Completing the square for LiH₆⁸⁺ as a centred trigonal antiprism

Nucleus 1 (charge 3) is at (0,0,0); nuclei 2–4 (charge 1) are at height z = 1.2, 0.6 from the z axis, at azimuths 0°, 120° and 240°; nuclei 5–7 (charge 1) are at height z = −1.2, 0.6 from the z axis, at azimuths 60°, 180° and 300°. They are held fixed. An electron in ℝ³, at distances r₁, …, r₇ from them, has H = −½Δ − 3/r₁ − 1/r₂ − … − 1/r₇ in atomic units. We bound its ground energy E from below by an inequality that holds point by point.

Bounds are rounded outwards (lower ones down, upper ones up). Gaps, and the percentages of them closed, come from the printed numbers.

For any real vector field F, ‖∇ψ + Fψ‖² ≥ 0 shows that E is at least the infimum of W = V + ½div F − ½|F|², V being H's potential. With unit vectors uᵢ pointing away from the nuclei, div uᵢ = 2/rᵢ. So F = 3u₁ + u₂ + u₃ + u₄ + u₅ + u₆ + u₇ cancels V exactly, but reaches |F| = 9 far away and proves only E ≥ −40.5.

The point group D₃d makes the sites within {2–7} equivalent. The distances are
site | to 1 | to 2 | to 3 | to 4 | to 5 | to 6 | to 7
1 | 0 | 1.34 | 1.34 | 1.34 | 1.34 | 1.34 | 1.34
2 | 1.34 | 0 | 1.04 | 1.04 | 2.47 | 2.68 | 2.47

Keep those cusps but let F = Σ fᵢuᵢ weaken with tᵢ = rᵢ/(rᵢ + 1.5). Then V + ½div F = Σ [(fᵢ − Zᵢ)/rᵢ + ½uᵢ·∇fᵢ], Zᵢ being the charges. Tuning the coefficients, and then searching among round ones nearby, gives
f₁ = 3 − 1.1t₁ + 8.9t₁² + 6t₁(t₂+t₃+t₄+t₅+t₆+t₇),
f₂ = 1 − 3.7t₂ − 6.6t₂² + 2.7t₂t₁ − 0.6t₂t₆,
and the others by symmetry. Far away every t is 1, so Σ fᵢ = 46.8 + 6×(−7.2) = 3.6 and W = −6.48. At some nearer points, in floating point, with W from the two rounded columns before it:
point | all tᵢ | all fᵢ | V + ½div F | ½F² | W
midway 2–3 | 0.45 0.26 0.26 0.38 0.62 0.63 0.63 | 11.81 −0.17 −0.17 −1.00 −3.18 −3.25 −3.25 | −6.195 | 2.509 | −8.704
midway 1–2 | 0.31 0.31 0.40 0.40 0.56 0.57 0.56 | 8.68 −0.62 −1.33 −1.33 −2.76 −2.91 −2.76 | −5.949 | 2.816 | −8.765
midway 2–5 | 0.26 0.45 0.49 0.52 0.45 0.52 0.49 | 7.81 −1.85 −2.20 −2.47 −1.85 −2.47 −2.20 | −4.465 | 4.634 | −9.099
1.5 beyond 2, seen from the centroid | 0.65 0.50 0.59 0.59 0.72 0.74 0.72 | 21.23 −1.84 −2.66 −2.66 −4.09 −4.22 −4.09 | −2.903 | 3.134 | −6.037
At a nucleus W stays finite, but can depend on the direction of approach: −9.13 at 1 and −7.82 ± 1.14 at 2. The lowest value that a search finds is −9.166, at the distances 0.38, 1.2, 1.2, 1.4, 1.4, 1.6, 1.6 from the nuclei. Points prove nothing between them, so interval arithmetic covers space, up to symmetry, with about 1000000 boxes, and proves W ≥ −9.17 in all of them and beyond. Hence E ≥ −9.17.

W is concave in the coefficients, so tuning them is a convex problem. The proved floors below come from unrounded coefficients, tuned with a penalty on their size and a margin far away to spare boxes; the last column is the optimum without those, on sample points and uncertified. If ten million boxes give no proof, the penalty is raised, and the table counts only the last try. Gaps are measured from the top of −9.001 ≤ E ≤ −8.973, which 18 Sturmian shells give in 2.6 s.
terms in fᵢ | coefficients | E ≥ | gap/(−E) | boxes | time | optimum
tᵢ | 2 | −10.8 | 20% | 2000 | 0.4 s | −10.7
up to tᵢ² | 4 | −10.3 | 15% | 4000 | 0.3 s | −10.2
up to tᵢ⁴ | 8 | −9.39 | 4.6% | 70000 | 0.5 s | −9.15
up to tᵢ², tᵢtⱼ | 9 | −9.1 | 1.4% | 1000000 | 8.3 s | −9.08
up to tᵢ³, tᵢtⱼ | 11 | −9.1 | 1.4% | 3000000 | 21 s | −9.04
up to tᵢ⁴, tᵢtⱼ, tᵢ²tⱼ, tᵢtⱼ² | 23 | −9.007 | 0.38% | 4000000 | 24 s | −8.994

From the optimum −10.2, two more powers of tᵢ close 86% of the gap, and the products tᵢtⱼ instead close 91%. Leaving out one product and its symmetric partners lowers the optimum −9.08 to −9.25 for t₁t₂ (1.34 apart) and −9.11 for t₂t₆ (2.68 apart), but widens the fourth row's optimal gap by under a fifth for t₂t₃ (1.04 apart) or t₂t₅ (2.47 apart).